A particle in a polyomino of 19 squares

· A · · · · ·
· B C · D E ·
F G H I J K L
M N O P Q R S

A to S are unit squares. Bound the lowest eigenvalue λ of the continuum −∇² in the lettered region, with ψ = 0 on its walls. Is the five-point finite-difference eigenvalue a bound here?

Bounds are rounded outwards (lower ones down, upper ones up). Gaps and percentages come from the printed bounds.

Enlarging the region lowers λ, so the enclosing 7×4 box gives λ ≥ π²(1/49 + 1/16) ≥ 0.8182. Rounding it into a disc of the same area 19 also lowers it (Faber–Krahn), so λ ≥ 2.4048²π/19 ≥ 0.9562. Along a wall-to-wall chord of length ℓ, the kinetic energy is at least π²/ℓ² per unit probability. Summed over the axis-parallel chords through a point, 1/ℓ² is 1/49 + 1/16 = 65/784 in G and N; 1/49 + 1/9 = 58/441 in H, J, K, O, Q and R; 1/49 + 1/4 = 53/196 in F, I, L, M, P and S; 1/16 + 1/4 = 5/16 in B; 1/9 + 1/4 = 13/36 in C, D and E; 1/16 + 1 = 17/16 in A. So λ ≥ 65π²/784 ≥ 0.8182.

The inscribed 7×2 rectangle FGHIJKLMNOPQRS gives λ ≤ 53π²/196 ≤ 2.669. A better trial state mixes the normalized ground states of three rectangles, each extended by zero: u₁ on FGHIJKLMNOPQRS (7×2, level 2.669), u₂ on BCGHNO (2×3, level 3.565) and u₃ on DEJKQR (2×3, level 3.565). Where they overlap, (∫uᵢuⱼ, ∫∇uᵢ·∇uⱼ) is (0.422, 0.550) for u₁u₂ and u₁u₃. These are rounded to the safe side, and ψ = 5u₁ + 2u₂ + 2u₃ has ∫ψ² ≥ 49.88 and ∫|∇ψ|² ≤ 117.245, so λ ≤ 2.351.

Hersch's method gives each shared edge its own number p, and adds p∫ψ² over that edge to the energy on one side and −p∫ψ² on the other, which changes nothing in total. Each square then separates into intervals with these Robin coefficients at their ends (∞ at walls), and λ is at least the lowest square's level. The table gives each interval's two coefficients and its ground state, with rounded constants and coordinates measured within the square, and adds up the exact levels, each rounded down.

square | x ends: ground state | y ends: ground state | level ≥
A | (∞, ∞): sin(πx) | (−2.84, ∞): sinh(2.82(1−y)) | 9.869 − 7.952 = 1.917
B | (∞, 0): sin(πx/2) | (−0.97, 2.84): sinh(0.743(1−y) + 0.27) | 2.467 − 0.553 = 1.914
C | (0, ∞): cos(πx/2) | (−1.18, ∞): sinh(0.748(1−y)) | 2.467 − 0.560 = 1.907
D | (∞, 0.19): sin(1.68x) | (−1.29, ∞): sinh(0.960(1−y)) | 2.833 − 0.923 = 1.910
E | (−0.19, ∞): sin(1.44(1−x)) | (−1.05, ∞): sinh(0.389(1−y)) | 2.072 − 0.152 = 1.920
F | (∞, −1.42): sinh(1.17x) | (0.44, ∞): sin(1.81(1−y)) | −1.371 + 3.273 = 1.902
G | (1.42, −0.18): sin(0.829x + 0.53) | (0.44, 0.97): cos(1.10y − 0.38) | 0.686 + 1.213 = 1.899
H | (0.18, 0.54): cos(0.808x − 0.22) | (0.35, 1.18): cos(1.12y − 0.30) | 0.653 + 1.246 = 1.899
I | (−0.54, −0.47): cosh(1.05(1−x) − 0.48) | (0.29, ∞): sin(1.74(1−y)) | −1.103 + 3.014 = 1.911
J | (0.47, 0.2): cos(0.787x − 0.54) | (0.33, 1.29): cos(1.13y − 0.28) | 0.619 + 1.284 = 1.903
K | (−0.2, 1.42): sin(0.810(1−x) + 0.52) | (0.42, 1.05): cos(1.12y − 0.36) | 0.656 + 1.244 = 1.900
L | (−1.42, ∞): sinh(1.17(1−x)) | (0.44, ∞): sin(1.81(1−y)) | −1.371 + 3.273 = 1.902
M | (∞, −0.86): sin(0.639x) | (∞, −0.44): sin(1.23y) | 0.408 + 1.503 = 1.911
N | (0.86, −0.2): cos(0.631x − 0.94) | (∞, −0.44): sin(1.23y) | 0.398 + 1.503 = 1.901
O | (0.2, 0.01): cos(0.445x − 0.42) | (∞, −0.35): sin(1.31y) | 0.197 + 1.715 = 1.912
P | (−0.01, 0.06): cos(0.220x + 0.045) | (∞, −0.29): sin(1.36y) | 0.048 + 1.851 = 1.899
Q | (−0.06, 0.23): cos(0.384x + 0.15) | (∞, −0.33): sin(1.33y) | 0.147 + 1.761 = 1.908
R | (−0.23, 0.86): cos(0.596x + 0.37) | (∞, −0.42): sin(1.25y) | 0.355 + 1.551 = 1.906
S | (−0.86, ∞): sin(0.639(1−x)) | (∞, −0.44): sin(1.23y) | 0.408 + 1.503 = 1.911

Hence λ ≥ 1.899, set by G, H and P. Subdividing tightens this. Each row below uses the optimal p on its grid for the lower bound, and Rayleigh–Ritz with piecewise biquadratic functions for the upper one. Graded parts grow as 1:3:5:… from both ends.

parts per side | numbers p | functions | lower | upper | gap/upper | time
1 | 26 | 53 | 1.905 | 2.076 | 8.2% | 10 ms
2 equal | 128 | 257 | 1.970 | 2.056 | 4.2% | 20 ms
4 equal | 560 | 1121 | 2.009 | 2.049 | 2.0% | 70 ms
8 equal | 2336 | 4673 | 2.029 | 2.047 | 0.88% | 0.3 s
8 graded | 2336 | 4673 | 2.0355 | 2.0448 | 0.45% | 0.3 s
16 graded | 9536 | 19073 | 2.0418 | 2.0445 | 0.13% | 1.7 s

The certificate's 1.899 closes 87% of the gap between Faber–Krahn's 0.9562 and the upper bound 2.0445.

On a box, the five-point Laplacian always underestimates λ. On this region it gives, in floating point:

spacing | inner points | eigenvalue | verdict
1/2 | 53 | 2.0880 | too high
1/3 | 136 | 2.0813 | too high
1/4 | 257 | 2.0736 | too high
1/6 | 613 | 2.0640 | too high
1/8 | 1121 | 2.0587 | too high
1/12 | 2593 | 2.0533 | too high
1/16 | 4673 | 2.0507 | too high
1/24 | 10657 | 2.0482 | too high

So it is not a lower bound here.